Pairing of 11 active electrons in levels of a periodic 4×6 tight-binding lattice: quasi-spin bounds

Above one frozen level, the model keeps five levels at ε = 0, 1, 2, 3, 4 (in model units), with room for 2, 2, 6, 2, 6 time-reversed pairs. Of the 11 electrons, one in level 3 stays unpaired (seniority 1), and its fixed energy 2 is left out. With p_j pairs in level j, and S₊ = Σ S_j₊ creating a pair in any state,
H = 2 p₂ + 4 p₃ + 6 p₄ + 8 p₅ − G S₊S₋, G = 0.25.
Bound the lowest energy E in this sector.

Bounds are rounded outwards (lower ones down, upper ones up), and the terms that go into them to the safe side. Gaps come from the printed numbers, unless stated otherwise.

Blocking leaves Ω = 2, 2, 5, 2, 6 places for 5 pairs. The levels are quasi-spins 1, 1, 5/2, 1, 3, with S_j₊S_j₋ = p_j(Ω_j − p_j + 1). The Fermi sea p = (2, 2, 1, 0, 0) gives E ≤ 8 − 0.25·(2·1 + 2·1 + 1·5) = 5.75. The total quasi-spin is ≤ 17/2, so its Casimir gives S₊S₋ ≤ 5·13 = 65 and E ≥ 8 − 0.25·65 = −8.25. The state φ that attains 65 fills each level to 5/17, and has energy (5/17)·84 − 16.25 ≤ 8.46.

Schur complement. The state φ draws 5 of 17 places without replacement, so its energy variance is (5·12/16)·[544/17 − (84/17)²] ≤ 28.443. Orthogonal to φ the quasi-spin is ≤ 15/2, so S₊S₋ ≤ 4·12 and H ≥ 8 − 0.25·48 = −4. With φ's energy rounded down, the lower root of (8.455 − E)(−4 − E) = 28.443 gives E ≥ −5.98.

Pair vibrations (RPA). Close the lowest two levels, with four pairs and energy 4. Let b = S_j₋/√Ω_j above and S_j₊/√Ω_j below. Then b†b is at most the number of excitations and [b, b†] ≤ 1, so Bogoliubov's sum of squares for true bosons, if stable, still bounds H from below. Give the bosons the coupling 0.1, and bound the other 0.15 of G by the Casimir. The modes solve
2/z + 2/(z − 2) + 5/(4 − z) + 2/(6 − z) + 6/(8 − z) = 1/0.1.
At z = 3.113 the left side is at most 0.643 + 1.797 + 5.637 + 0.693 + 1.228 < 1/0.1, so this chemical potential is stable, and the roots below that are ≤ 0.231 and 2.468. Their shifts from the closed levels give the zero-point energy, and the extra pair counts at the chemical potential, so E ≥ 4 + 3.113 − (0.231 − 0) − (2.468 − 2) − 0.15·65 ≥ −3.34.

Two-level pieces. Write H as a sum of four pieces, each with one step of the spectrum and a share of G, so that E is at least the sum of their minima. With q pairs above level k, a piece is tridiagonal in q, for two quasi-spins that Perron–Frobenius makes maximal.
k | piece | quasi-spins | q | lowest ≥
1 | 2 q − 0.03 S₊S₋ | 1, 15/2 | 3 to 5 | 4.720
2 | 2 q − 0.1 S₊S₋ | 2, 13/2 | 1 to 5 | −0.768
3 | 2 q − 0.0775 S₊S₋ | 9/2, 4 | 0 to 5 | −2.675
4 | 2 q − 0.0425 S₊S₋ | 11/2, 3 | 0 to 5 | −1.685
Piece 1 has diagonal (4.77, 6.5, 8.35) and off-diagonal −0.03·(√96, √110). Shifted by −4.720, its pivots are 0.0500, 0.0520, 1.7 > 0.
Piece 2 has diagonal (0.3, 1, 2.1, 3.6, 5.5) and off-diagonal −0.1·(√96, √198, √240, √180). Shifted by 0.768, its pivots are 1.07, 0.869, 0.590, 0.299, 0.25 > 0.
Piece 3 has diagonal (−1.9375, −0.48, 1.2875, 3.365, 5.7525, 8.45) and off-diagonal −0.0775·(√200, √336, √378, √320, √180). Shifted by 2.675, its pivots are 0.738, 0.566, 0.398, 0.337, 2.73, 11 > 0.
Summing all four, E ≥ −0.41.

Barta. No off-diagonal element of H is positive, so E is at least the least local energy Hψ/ψ of any ψ > 0. With the amplitude Π x_j^p_j on each placement of the 5 pairs, Hψ/ψ = Σ 2ε_j p_j − G[5 + (Σ p_j/x_j)(Σ (Ω_j − p_j) x_j)]. For x = 1, 0.706, 0.354, 0.249, 0.194, the five lowest of the 81 fillings p and the highest are
(0, 0, 5, 0, 0): 20 − 0.25·(5 + 14.125·5.074) ≥ 0.83
(2, 0, 3, 0, 0): 12 − 0.25·(5 + 10.475·3.782) ≥ 0.84
(2, 2, 1, 0, 0): 8 − 0.25·(5 + 7.658·3.078) ≥ 0.85
(0, 0, 0, 2, 3): 36 − 0.25·(5 + 23.497·5.764) ≥ 0.89
(0, 0, 0, 0, 5): 40 − 0.25·(5 + 25.774·5.874) ≥ 0.90
(0, 2, 0, 0, 3): 28 − 0.25·(5 + 18.297·4.85) ≥ 4.56
So E ≥ 0.83.

The projected BCS state (S₁₊ + 0.6 S₂₊ + 0.32 S₃₊ + 0.19 S₄₊ + 0.14 S₅₊)⁵|blocked⟩/5! has a squared norm of about 0.418, the t⁵ coefficient of (1 + t)² (1 + 0.36 t)² (1 + 0.1024 t)⁵ (1 + 0.0361 t)² (1 + 0.0196 t)⁶. It has ⟨p⟩ ≈ 1.67, 1.25, 1.45, 0.237, 0.400 and, from unrounded values, Σ 2ε_j⟨p_j⟩ ≤ 12.9168 and ⟨S₊S₋⟩ ≥ 43.7409, so E ≤ 12.9168 − 0.25·43.7409 ≤ 1.982. Barta's least and greatest local energies Hψ/ψ for a converged ψ > 0 (81 components, 20 ms) give 1.958 ≤ E ≤ 1.959, with ⟨p⟩ ≈ 1.67, 1.27, 1.44, 0.243, 0.378. That upper bound is a gain of 3.791 on the sea, of which this projected state misses 0.61%.

The column G = 0.25 gives the gap from each lower bound above to 1.959, as a share of that gain. The other two use their own gains, and retuned, unrounded bounds.
method | G = 0.0625 | G = 0.25 | G = 1 | time
Casimir | 2362% | 269% | 37% | <1 ms
Schur | 2771% | 209% | 8.5% | <1 ms
bosons | 24% | 140% | 24% | 0.1 s
two-level pieces | 455% | 62% | 2.4% | 50 ms
Barta | 200% | 30% | 1.2% | 40 ms